Certifying the spin gap of a C₁₂H₁₂ non-Kekulé diradical with one hexagon in the Hubbard model

The molecule is C₁₂H₁₂, with the SMILES [CH2]C1=CC(=CC=C)C=C([CH2])C1=C. Its 12 carbons, numbered in that order, have one π orbital each, and the 12 bonds are 1–2–…–7, 8–9–10, 11–12, 2–11, 4–8 and 9–11. The Hamiltonian is H = −t Σ hᵢⱼ + U Σ nᵢ↑nᵢ↓, where hᵢⱼ = Σσ (c†ᵢσ cⱼσ + h.c.) hops along a bond. Here t = 1 and U = 2, so energies are in units of t.

For 12 π electrons in this finite lattice model, E(S) is the lowest energy with total spin S. Which spin lies lowest, and by how much?

Bounds are rounded outwards (lower ones down, upper ones up). Gaps and ratios come from the rounded numbers.

The Hückel levels are ±2.3244, ±1.7321, ±1.4142, ±1.1472, ±0.5304 and 0 (twice), so 12 free electrons leave an open shell, with two in the two orbitals at 0. That level is spanned by |1⟩ − |3⟩ + |5⟩ − |7⟩ and |1⟩ − |3⟩ + |8⟩ − |10⟩. Atoms 1, 3, 5, 7, 8, 10 and 11 form one sublattice, against five in the other, so Lieb's theorem gives S = 1, but not the size of the gap. The table has the first four of the seven possible spins.

S | multiplets | free electrons | E(S) ≤ (Lanczos vector)
0 | 226,512 | −14.30 | −9.413
1 | 382,239 | −14.30 | −9.585
2 | 196,625 | −13.24 | −8.971
3 | 44,044 | −10.94 | −7.403

The trial states suggest Δ = E(0) − E(1) ≈ 0.172, but a positive lower bound on Δ needs a lower bound on E(0) above −9.585. We minimize ⟨H⟩ over moments for which ⟨A†B⟩ is a positive semidefinite matrix, and verify the dual solution in interval arithmetic. The sector enters as ⟨A†Z⟩ = 0 for Z = Σnᵢ − 12 and the total Sᶻ − S and S⁺, which annihilate a multiplet's top state. Moments are averaged over particle–hole conjugation and the symmetry (1↔10, 2↔9, 3↔8). Rung 0 draws A and B from 1, cᵢσ, nᵢ, nᵢ↑nᵢ↓, cᵢ↑cᵢ↓ and the spins Sᵢ, and each later rung adds a family, all together with adjoints, spin-rotated images and i ↔ j.

rung | added | moments | seconds | E(0) ≥ | E(1) ≥ | Δ ≥ | Δ ≤
0 | – | 199 and 351 | 0.2 | −14.297 | −14.297 | −4.712 | 4.884
1 | nᵢ↓cᵢ↑ on the 12 atoms | 258 and 474 | 0.4 | −10.322 | −10.092 | −0.737 | 0.679
2 | Sᶻᵢcⱼ↑ + S⁻ᵢcⱼ↓ on the 12 bonds | 458 and 904 | 1.4 | −9.871 | −9.791 | −0.286 | 0.378
3 | Sᶻᵢcₖ↑ + S⁻ᵢcₖ↓ on the 16 pairs i, k two bonds apart | 898 and 1840 | 7.0 | −9.746 | −9.712 | −0.161 | 0.299
4 | c†ⱼ↓cᵢ↑cᵢ↓ on the 12 bonds | 1340 and 2774 | 18 | −9.741 | −9.706 | −0.156 | 0.293
5 | c†ᵢσ cⱼσ′ and cᵢσ cⱼσ′ on the 12 bonds | 1558 and 3264 | 27 | −9.729 | −9.693 | −0.144 | 0.280
6 | nᵢcⱼ↑ on the 12 bonds | 2088 and 4376 | 64 | −9.702 | −9.669 | −0.117 | 0.256

No rung proves Δ > 0: the last leaves 0.289 between the bounds on E(0), which is 1.7 times the expected gap. The differences of each rung's two lower bounds, −0.230, −0.080, −0.034, −0.035, −0.036 and −0.033 from rung 1 on, are only estimates, and rungs 1, 2, 3, 4, 5 and 6 have the sign opposite to the trial states'.

Fixing Sᶻ = 0 alone could never prove this order, since the triplet has such a component too. At rung 3 the bound with no condition on the spin is −9.774, against −9.746 for S = 0.

Some uncertified moments at rung 6, beside the symmetry-averaged trial states', are:

moment | S = 0, optimum | S = 0, trial | S = 1, optimum | S = 1, trial
⟨Sᶻ₁⟩ | 0.000 | 0.000 | 0.217 | 0.227
⟨Sᶻ₂⟩ | 0.000 | 0.000 | −0.046 | −0.060
⟨Sᶻ₃⟩ | 0.000 | 0.000 | 0.186 | 0.207
⟨Sᶻ₄⟩ | 0.000 | 0.000 | −0.054 | −0.070
⟨Sᶻ₅⟩ | 0.000 | 0.000 | 0.199 | 0.218
⟨Sᶻ₆⟩ | 0.000 | 0.000 | −0.059 | −0.069
⟨Sᶻ₇⟩ | 0.000 | 0.000 | 0.206 | 0.215
⟨Sᶻ₁₁⟩ | 0.000 | 0.000 | 0.029 | 0.037
⟨h₁₂⟩ | 1.257 | 1.296 | 1.269 | 1.306
⟨h₂₃⟩ | 1.082 | 1.025 | 1.059 | 1.043
⟨h₂,₁₁⟩ | 0.778 | 0.777 | 0.782 | 0.751
⟨h₃₄⟩ | 1.058 | 1.194 | 1.059 | 1.061
⟨h₄₅⟩ | 1.006 | 0.659 | 1.004 | 1.001
⟨h₅₆⟩ | 1.145 | 1.303 | 1.109 | 1.095
⟨h₆₇⟩ | 1.388 | 1.227 | 1.417 | 1.439
⟨h₁₁,₁₂⟩ | 1.474 | 1.466 | 1.457 | 1.501
electrons per orbital at −1.1472 | 1.919 | 1.907 | 1.915 | 1.917
electrons per orbital at −0.5304 | 1.808 | 1.742 | 1.773 | 1.810
electrons per orbital at 0.0000 | 1.000 | 1.000 | 1.000 | 1.000
electrons per orbital at 0.5304 | 0.193 | 0.258 | 0.227 | 0.190

For other values of U the first rungs give these lower bounds on Δ.

U | E(1) ≤ | E(0) ≤ | difference | rung 1 | rung 2 | rung 3
1 | −11.702 | −11.580 | 0.122 | −0.367 | −0.144 | −0.075
4 | −6.618 | −6.442 | 0.176 | −1.215 | −0.468 | −0.252
8 | −3.796 | −3.674 | 0.122 | −1.277 | −0.442 | −0.194
16 | −1.978 | −1.912 | 0.066 | −0.871 | −0.261 | −0.083